Weighted clusters for the SU(3) Heisenberg model on the frustrated bilayer square lattice, J = (1, 1, 1)

SU(3) spins, each with three colours, sit on the infinite frustrated bilayer square lattice. Its 2D cell has two sites (A1, A2), and A1(1,0) is A1 shifted by (1,0) cells. Each cell's nine bonds form three symmetry classes:
class 1, J₁ = 1: A1–A1(1,0), A1–A1(0,1), A2–A2(1,0), A2–A2(0,1) (in a layer, making separate nets)
class 2, J₂ = 1: A1–A2 (rungs, making dimers)
class 3, J₃ = 1: A1–A2(1,0), A1–A2(−1,0), A1–A2(0,1), A1–A2(0,−1) (diagonals between the layers, making separate nets)
H = Σ J Pᵢⱼ counts each bond once. Pᵢⱼ swaps two sites' colours. Bound the ground-state energy per site, e.

Bounds are rounded outwards (lower ones down, upper ones up), and a tiny safety margin can shift even round values. Gaps and percentages come from the printed numbers.

Let p₁, p₂, p₃ be the means of ⟨P⟩ over each class. Then e = 2p₁ + 0.5 p₂ + 2p₃. The contents of Young diagrams with at most three rows show 4p₁ + p₂ + 4p₃ ≥ −2 on a nine-arm star. Multiplying by 0.5 gives e ≥ −1.0000.

Any state bounds e from above. These repeat a unit along the given cell vectors, perhaps with commuting or disjoint gates on top, so that interval arithmetic can evaluate them on the infinite lattice.
optimized unit | repeated by | e ≤
four unentangled spins | (1,1) (1,−1) | 0.25 + 10⁻⁶
two 8-site clusters | (2,2) (2,−2) | −0.2159
one 8-site cluster joined by two 3-site and one 2-site gate | (2,0) (0,2) | −0.2754

For Anderson's cluster bound, spread one cell's total couplings, 4 for p₁, 1 for p₂ and 4 for p₃, over the matching terms in a cluster, to make an operator W. Averaged over its symmetry copies, ⟨W⟩ = 2e in the ground state, so e ≥ λ/2 for its lowest eigenvalue λ. The weights can be tuned, and other terms added with weights that cancel over equivalent places, since neither changes that average. These are five of 38 clusters tried with tuned weights, each the best trade-off of bound and simplicity in its size range, except IV, picked as a weaker contrast:
I, A1 with four of its nine neighbours: A1, A1(−1,0), A2, A2(−1,0), A1(1,0)
II, a triangle with four of its 13 neighbours: A1, A2, A2(1,0), A2(0,1), A2(0,−1), A1(0,1), A1(0,−1)
III, a square with five of its 20 neighbours: A1, A1(1,0), A2(1,1), A2(0,1), A1(0,1), A1(1,1), A2, A2(1,0), A1(−1,0)
IV, A1 with eight of its nine neighbours: A1, A1(1,0), A1(−1,0), A1(0,1), A1(0,−1), A2(1,0), A2(−1,0), A2(0,1), A2(0,−1)
V, a class-2 bond with its eight neighbours: A1, A2, A1(1,0), A1(−1,0), A1(0,1), A1(0,−1), A2(1,0), A2(−1,0), A2(0,1), A2(0,−1)

The table has certified lower bounds on e, with the number of free weights in brackets. The gap is from a row's best bound to the best trial state's energy, relative to 1.7754, that state's depth below the infinite-temperature energy 1.5.
cluster | sites | bonds by class | equal weights | tuned weights | added pair terms | added three-site terms | gap | seconds
I | 5 | 3+2+3 | −2.0001 | −1.6667 (5) | none free | −1.5001 (10) | 69% | 0.2
II | 7 | 5+3+5 | −1.7667 | −1.1942 (5) | −1.1942 (6) | −1.1001 (15) | 46% | 0.4
III | 9 | 9+4+9 | −1.1112 | −0.9675 (19) | −0.9536 (27) | −0.8745 (90) | 34% | 4
IV | 9 | 4+4+4 | −1.5001 | none free | −1.5001 (2) | −1.5001 (7) | 69% | 0.5
V | 10 | 8+5+8 | −1.3001 | −0.7501 (1) | none free | not run | 27% | 1
On V, tuned weights close 54% of the gap from −1.3001 and added pair terms none. The 7 sites of II beat the 9 of IV by 0.4.

Number the sites of V from 1 to 10. Each row's terms share its weight evenly.
for | terms | equal weight | mean in a ground state of that W | tuned weight
p₁ | 1–3, 1–4, 1–5, 1–6, 2–7, 2–8, 2–9, 2–10 | 4 | −0.250 | 4
p₂ | 1–2 | 0.2 | 1.000 | 0.75
p₂ | 3–7, 4–8, 5–9, 6–10 | 0.8 | −1.000 | 0.25
p₃ | 1–7, 1–8, 1–9, 1–10, 2–3, 2–4, 2–5, 2–6 | 4 | −0.250 | 4
Equal weights let p₂ be −1.000 on 3–7 but 1.000 on the equivalent 1–2. Tuning gives these two terms the weights 0.063 and 0.75, and both means become 0.000 in a mixture of the tuned W's lowest states. For the Young diagrams [4,4,2], [8,1,1], [5,3,2], [6,2,2], [7,2,1], W's lowest levels are −1.5000, −1.5000, −1.3750, −1.2500, −1.1250, and no other sector goes below the least of them. With these rounded weights, interval Cholesky factorization proves W ≥ −1.5001, so e ≥ −0.7501.

So −0.7501 ≤ e ≤ −0.2754, which is 0.5254 to 1.0001 below the unentangled state's 0.25. Diagonalizing 10 sites with periods (2,−1) (1,2) gives an uncertified 0.3000, which the upper bound rules out for the infinite lattice.
uncertified mean | optimum of cluster V | best trial state | difference × coefficient in e
p₁ | −0.1875 | −0.0753 | 0.2244
p₂ | 0.0000 | −0.0009 | −0.0005
p₃ | −0.1875 | −0.0622 | 0.2506
The last column adds up to 0.4745, which differs from cluster V's gap of 0.4747 owing to rounding.

Retuning cluster III, without added terms, at other values of J₂ gives these bounds, beside its uncertified means:
J₂ | e ≥ | p₁ | p₂ | p₃
0.25 | −0.9720 | −0.24 | 0.04 | −0.24
0.5 | −0.9693 | −0.24 | 0.02 | −0.24
0.75 | −0.9675 | −0.24 | 0.00 | −0.24
1.25 | −0.9675 | −0.24 | 0.00 | −0.24
1.5 | −0.9691 | −0.24 | −0.04 | −0.24
2 | −1.0001 | −0.18 | −0.30 | −0.17